Effective mass along ∇x from the ground state's density, in a square lattice with plane group p4mm

In the infinite continuum, H = −∇² + (∇²√ρ)/√ρ has ground state √ρ, where

ρ = 1 − 0.15 C₁ − 0.15 C₂ + 0.15 C₃ − 0.35 C₄
C₁ = cos x + cos y
C₂ = cos x cos y
C₃ = cos 2x + cos 2y
C₄ = cos 2x cos 2y

For small k along ∇x the lowest band is φ|k|². Bound φ = m/m*, which is also a mean-field condensate's superfluid fraction at this density.

Bounds are rounded outwards (lower ones down, upper ones up). Percentages come from the printed numbers.

For periodic u, the state √ρ exp(iκ(x + u)) has energy κ²J, where J = ⟨ρ|∇(x + u)|²⟩ is a mean over the cell. The best u is exact to order κ², so φ = min J. Subdividing the cell proves 0.33 ≤ ρ ≤ 1.51, so φ ≥ 0.33. By Cauchy–Schwarz, any conserved current also gives a lower bound. A uniform one gives φ ≥ 1/⟨1/ρ⟩ ≥ 0.89, and straight streamlines (Leggett) the mean of each line's harmonic mean, φ ≥ 0.93. At fixed x, ρ averages to 1 − 0.15 cos x + 0.15 cos 2x, so the best u(x) gives the harmonic mean of that, φ ≤ 0.980.

Any u has a residual r = ∇·ρ∇(x + u), and correcting it would lower J by exactly ⟨r (−∇·ρ∇)⁻¹ r⟩. Replacing ρ there by its extremes puts the minimum between J − R/0.33 and J − R/1.51, where R = ⟨r (−∇²)⁻¹ r⟩. These 16 waves are needed, with −∇²f = tf:

wave | t | mean square
f₁ = sin x | 1 | 1/2
f₂ = sin x cos y | 2 | 1/4
f₃ = sin 2x | 4 | 1/2
f₄ = sin 2x cos 2y | 8 | 1/4
f₅ = sin 2x cos y | 5 | 1/4
f₆ = sin x cos 2y | 5 | 1/4
f₇ = sin 3x | 9 | 1/2
f₈ = sin 3x cos y | 10 | 1/4
f₉ = sin x cos 3y | 10 | 1/4
f₁₀ = sin 3x cos 2y | 13 | 1/4
f₁₁ = sin 2x cos 3y | 13 | 1/4
f₁₂ = sin 4x | 16 | 1/2
f₁₃ = sin 3x cos 3y | 18 | 1/4
f₁₄ = sin 4x cos 2y | 20 | 1/4
f₁₅ = sin 2x cos 4y | 20 | 1/4
f₁₆ = sin 4x cos 4y | 32 | 1/4

∇x·∇C₁ = −f₁, ∇x·∇C₂ = −f₂, ∇x·∇C₃ = −2 f₃ and ∇x·∇C₄ = −2 f₄. So u = 0 has r = 0.15 f₁ + 0.15 f₂ − 0.3 f₃ + 0.7 f₄ and R = 0.15²×(1/2)/1 + 0.15²×(1/4)/2 + 0.3²×(1/2)/4 + 0.7²×(1/4)/8 ≈ 0.04063, giving 0.876 ≤ φ ≤ 0.974, which gains nothing from below. Next vary u in f₁, f₂, f₃ and f₄.

−∇·(C₁∇f₁) = f₂ + f₃
−∇·(C₂∇f₁) = f₅
−∇·(C₃∇f₁) = (1/2) f₁ + f₆ + (3/2) f₇
−∇·(C₄∇f₁) = (1/2) f₆ + (3/2) f₁₀
−∇·(C₁∇f₂) = (1/2) f₁ + (3/2) f₅ + (3/2) f₆
−∇·(C₂∇f₂) = (1/2) f₃ + f₄
−∇·(C₃∇f₂) = 2 f₈ + 2 f₉
−∇·(C₄∇f₂) = (1/2) f₂ + (1/2) f₈ − (1/2) f₉ + (3/2) f₁₃
−∇·(C₁∇f₃) = f₁ + 4 f₅ + 3 f₇
−∇·(C₂∇f₃) = f₂ + 3 f₈
−∇·(C₃∇f₃) = 4 f₄ + 4 f₁₂
−∇·(C₄∇f₃) = 4 f₁₄
−∇·(C₁∇f₄) = 3 f₅ + 3 f₆ + 5 f₁₀ + 5 f₁₁
−∇·(C₂∇f₄) = f₂ + 2 f₈ + 2 f₉ + 3 f₁₃
−∇·(C₃∇f₄) = 2 f₃ + 6 f₁₄ + 6 f₁₅
−∇·(C₄∇f₄) = 2 f₁₂ + 4 f₁₆

With coefficients c₁, c₂, c₃ and c₄, J = 1 − 0.15 c₁ − 0.075 c₂ + 0.3 c₃ − 0.35 c₄ + 0.5375 c₁² − 0.075 c₁c₂ − 0.15 c₁c₃ + 0.45625 c₂² − 0.075 c₂c₃ − 0.075 c₂c₄ + 2 c₃² + 0.3 c₃c₄ + 2 c₄². Near its minimum, u = 0.14 f₁ + 0.09 f₂ − 0.08 f₃ + 0.09 f₄ has J ≈ 0.95849 and
r = −0.00575 f₁ + 0.00825 f₂ + 0.02075 f₃ + 0.0415 f₄ + 0.03375 f₅ + 0.06425 f₆ − 0.0675 f₇ − 0.02025 f₈ − 0.01575 f₉ + 0.141 f₁₀ + 0.0675 f₁₁ + 0.111 f₁₂ + 0.08775 f₁₃ − 0.193 f₁₄ − 0.081 f₁₅ + 0.126 f₁₆.
Then R ≈ 0.00230 (its largest parts being 20% from f₁₄, 17% from f₁₂ and 17% from f₁₀), so 0.9515 ≤ φ ≤ 0.9570. The best u has the symmetry of ∇x·∇ρ, and all such waves up to a cutoff give:

symmetrized waves in u | J ≤ | φ ≥ | φ ≤ | width/(1 − φ) | time
6 with t ≤ 8 | 0.9581 | 0.9523 | 0.9568 | 10% | 0.5 ms
14 with t ≤ 17 | 0.9570 | 0.9539 | 0.9563 | 5.4% | 0.4 ms
32 with t ≤ 40 | 0.95575 | 0.95558 | 0.95571 | 0.29% | 0.4 ms
71 with t ≤ 89 | 0.9556770 | 0.9556718 | 0.9556759 | 0.0092% | 0.6 ms
158 with t ≤ 200 | 0.95567466 | 0.95567462 | 0.95567466 | 9.0×10⁻⁵% | 5 ms

So 1.04638120 ≤ m*/m ≤ 1.04638125. Second order in ρ − 1 gives 1 − 0.04063, which is provably too high, by about 8.3% of 1 − φ.

Changing the modulation gives:

ρ | second order | certified φ
1 − 0.075 C₁ − 0.075 C₂ + 0.075 C₃ − 0.175 C₄ | 0.9898 | [0.9896, 0.9897]
1 + 0.075 C₁ + 0.075 C₂ − 0.075 C₃ + 0.175 C₄ | 0.9898 | [0.9897, 0.9898]
1 − 0.15 C₂ + 0.15 C₃ − 0.35 C₄ | 0.9706 | [0.9665, 0.9666]
1 − 0.15 C₁ + 0.15 C₃ − 0.35 C₄ | 0.9622 | [0.9601, 0.9602]
1 − 0.15 C₁ − 0.15 C₂ − 0.35 C₄ | 0.9706 | [0.9660, 0.9661]
1 − 0.15 C₁ − 0.15 C₂ + 0.15 C₃ | 0.9747 | [0.9761, 0.9762]